Onsager's lower bound for Xe³²⁺

Xe³²⁺ (titanium-like xenon) has 22 electrons and a fixed nucleus, with H = Σᵢ(−½∇ᵢ² − 54/rᵢ) + W (continuum, nonrelativistic, atomic units), where W sums 1/rᵢⱼ over 231 pairs. Bound its lowest energy E by replacing W with a one-electron potential.

Bounds are rounded outwards (lower ones down, upper ones up). Gaps and percentages come from the printed numbers.

The Hartree–Fock determinant [Ar] 3d⁴ ⁵D gives E ≤ −6530. Its repulsion, 1142, is a spherical Hartree energy of 1272 less X = 130 for exchange and self-interaction. Dropping W leaves hydrogenic shells with 2, 8 and 12 electrons, so E ≥ −54²(2/2 + 8/8 + 12/18) = −7776.

Smear each electron into a unit cloud ∝ exp(−|x − xᵢ|²/s²). By Newton's theorem two clouds repel by at most 1/rᵢⱼ, and the 22 clouds minus any screening charge σ have positive Coulomb energy, a square that we drop. If σ is a sum of Gaussians with charges q and radii a,

W ≥ Σᵢu(rᵢ) − D,  u(r) = Σq erf(r/√(a² + s²))/r − 1/(√(2π)s),  D = ΣΣqq′/√(π(a² + a′²)).

The electrons are now independent, so E is at least the sum of the 22 lowest levels of −½∇² − 54/r + u, less D. One Gaussian, with q = 19.6, a = 0.14 and s = 0.055, makes u = 19.6 erf(r/√0.022625)/r − 1/(0.055√(2π)) and D = 19.6²/(0.14√(2π)) ≤ 1094.70. Sturm counts bound the levels from below, per electron: 1s² −1320.39, 2s² −249.70, 2p⁶ −243.52, 3s² −93.42, 3p⁶ −89.40, 3d⁴ −79.97, so E ≥ −5644.42 − 1094.70 ≥ −6740.

Mean radii run from 0.028 to 0.30, so let each electron take, at each r, the allowed s that makes u largest. Each row refits the parameters (the first four rows start from the later ones), and its gap is measured from −6530.

Gaussians in σ | total charge | allowed widths | E ≥ | gap | gap/X | seconds
1 | 19.6 | 0.055 | −6740 | 210 | 1.62 | 0.4
3 | 22 | 0.049 | −6713 | 183 | 1.41 | 0.4
3 | 21.98 | 0.033, 0.089 | −6668 | 138 | 1.06 | 0.5
3 | 22.1 | 0.026, 0.047, 0.1 | −6658 | 128 | 0.985 | 0.4
1 | 19.2 | all | −6698 | 168 | 1.29 | 0.3
2 | 21.5 | all | −6650 | 120 | 0.923 | 0.4
3 | 21.9 | all | −6647 | 117 | 0.900 | 1

Of the first row's gap, more Gaussians alone remove 13%, free widths alone 20%, and both 44%.

With the single width 0.049, (q, a) = (1.2, 0.052), (6.8, 0.086), (14, 0.24) gives D ≤ 1141.53 and, per electron, the lower bounds 1s² −1309.20, 2s² −248.20, 2p⁶ −240.44, 3s² −90.34, 3p⁶ −86.49, 3d⁴ −78.38, so E ≥ −5570.58 − 1141.53 ≥ −6713.

The last row's (q, a) = (1.9, 0.029), (6.9, 0.086), (13.1, 0.25) gives D ≤ 1204.75 (the unrounded sum of self-energies near 49.7, 221, 274 and cross terms near 163, 112, 386). At a few radii, with one term for each Gaussian and the smeared electron's self-energy last, adding the terms as rounded:

r | best s | u(r) | screened charge 54 − ru
0.02 | 0.020 | 55 + 87 + 59 − 20 = 181 | 50.4
0.05 | 0.029 | 34.8 + 77.8 + 58.0 − 13.8 = 156.8 | 46.2
0.1 | 0.046 | 18.8 + 58.9 + 55.3 − 8.7 = 124.3 | 41.6
0.2 | 0.081 | 9.5 + 33.9 + 47.0 − 4.9 = 85.5 | 36.9
0.5 | 0.21 | 3.80 + 13.77 + 25.41 − 1.90 = 41.08 | 33.5

Its lowest levels, beside those of the bare nucleus:

subshell | electrons | −54²/2n² | level ≥ | running sum
1s | 2 | −1458 | −1284.14 | −2568.28
2s | 2 | −365 | −244.27 | −3056.82
2p | 6 | −365 | −234.81 | −4465.68
3s | 2 | −162 | −86.90 | −4639.48
3p | 6 | −162 | −83.01 | −5137.54
3d | 4 | −162 | −76.13 | −5442.06

So E ≥ −5442.06 − 1204.75 ≥ −6647, and the gap of 117 is 1.8% of the upper bound's size and 10% of the repulsion. Deleting each Gaussian in turn, without refitting, costs 46, 238 and 281.

Evaluating each step in the determinant splits the gap (uncertified):

source | first row | last row
smearing | 105.4 | 52.5
square: clouds about their spherical mean | 75.7 | 63.0
square: that mean minus σ | 24.1 | 0.2
the rest: orbital relaxation, mesh and rounding | 4.8 | 1.3

The hole energy, u minus the potential of σ, stands in for exchange. Per electron:

orbital | ⟨r⟩ | s there | exchange | hole energy | ratio
1s | 0.028 | 0.022 | −18.7 | −28.1 | 1.5
2s | 0.12 | 0.053 | −7.09 | −12.5 | 1.8
2p | 0.10 | 0.046 | −7.02 | −14.1 | 2.0
3s | 0.30 | 0.12 | −3.18 | −5.91 | 1.9
3p | 0.29 | 0.11 | −2.94 | −6.23 | 2.1
3d | 0.25 | 0.099 | −3.18 | −6.55 | 2.1

Summed over the determinant's electrons, hole energies overshoot exchange by 19, 53 and 39 in shells n = 1, 2 and 3. The gap is 1.6 times the 3d orbital's binding energy, 74.5.